Matching powers in a factorization for a five-term power-law potential in five dimensions

A particle in five dimensions has H = −∇² + V with V = 4r⁴ + 12r³ + 7r² − 15r + 2/r (ħ²/2m = 1). E₀ is its lowest energy. Choose the factorization so as to cancel as much of V as possible. Does it give E₀ exactly?

Bounds are rounded outwards (lower ones down, upper ones up). Percentages come from the rounded numbers as printed.

The ground state has no node, so work among radial states. Here ∇²ψ = ψ″ + 4ψ′/r, with weight r⁴.

For real W(r), integrating ‖ψ′ + Wψ‖² by parts gives H = A†A + U, with A = d/dr + W and U = V + div W − W², where div W = W′ + 4W/r (it is enough to treat ψ that vanish near r = 0). As A†A ≥ 0, E₀ ≥ inf U, and a number lies under U if the difference can be written with no negative term. Take W = ar² + br + k, and cancel the coefficients in U of
  r⁴: 4 − a² = 0, take a = 2
  r³: 12 − 2ab = 12 − 4b = 0, so b = 3
  r²: −2ak − b² + 7 = −4k − 2 = 0, so k = −1/2

With W = 2r² + 3r − 1/2,
  div W = 12r + 15 − 2/r and W² = 4r⁴ + 12r³ + 7r² − 3r + 1/4
  U = 59/4
is constant. A annihilates χ = exp(−∫W), and χ = e^(−2r³/3 − 3r²/2 + r/2) has finite energy. So E₀ = 59/4 exactly.

For comparison: the state ψ = e^(−a²r²/2) has ⟨rⁿ⁺²⟩/⟨rⁿ⟩ = (n + 5)/(2a²) and ⟨r⟩ = 8/(3√π·a), and kinetic energy 5a²/2. So ⟨H⟩ = 5a²/2 + 35/a⁴ + 96/(√π·a³) + 35/(2a²) − 40/(√π·a) + 8a/(3√π), which has a minimum near a = 2.05, and a = 2 gives E₀ ≤ 10 + 35/16 + 12/√π + 35/8 − 20/√π + 16/(3√π) = 265/16 − 8/(3√π) < 15.06. That is too high by 2.1% of the zero-point energy (14.9).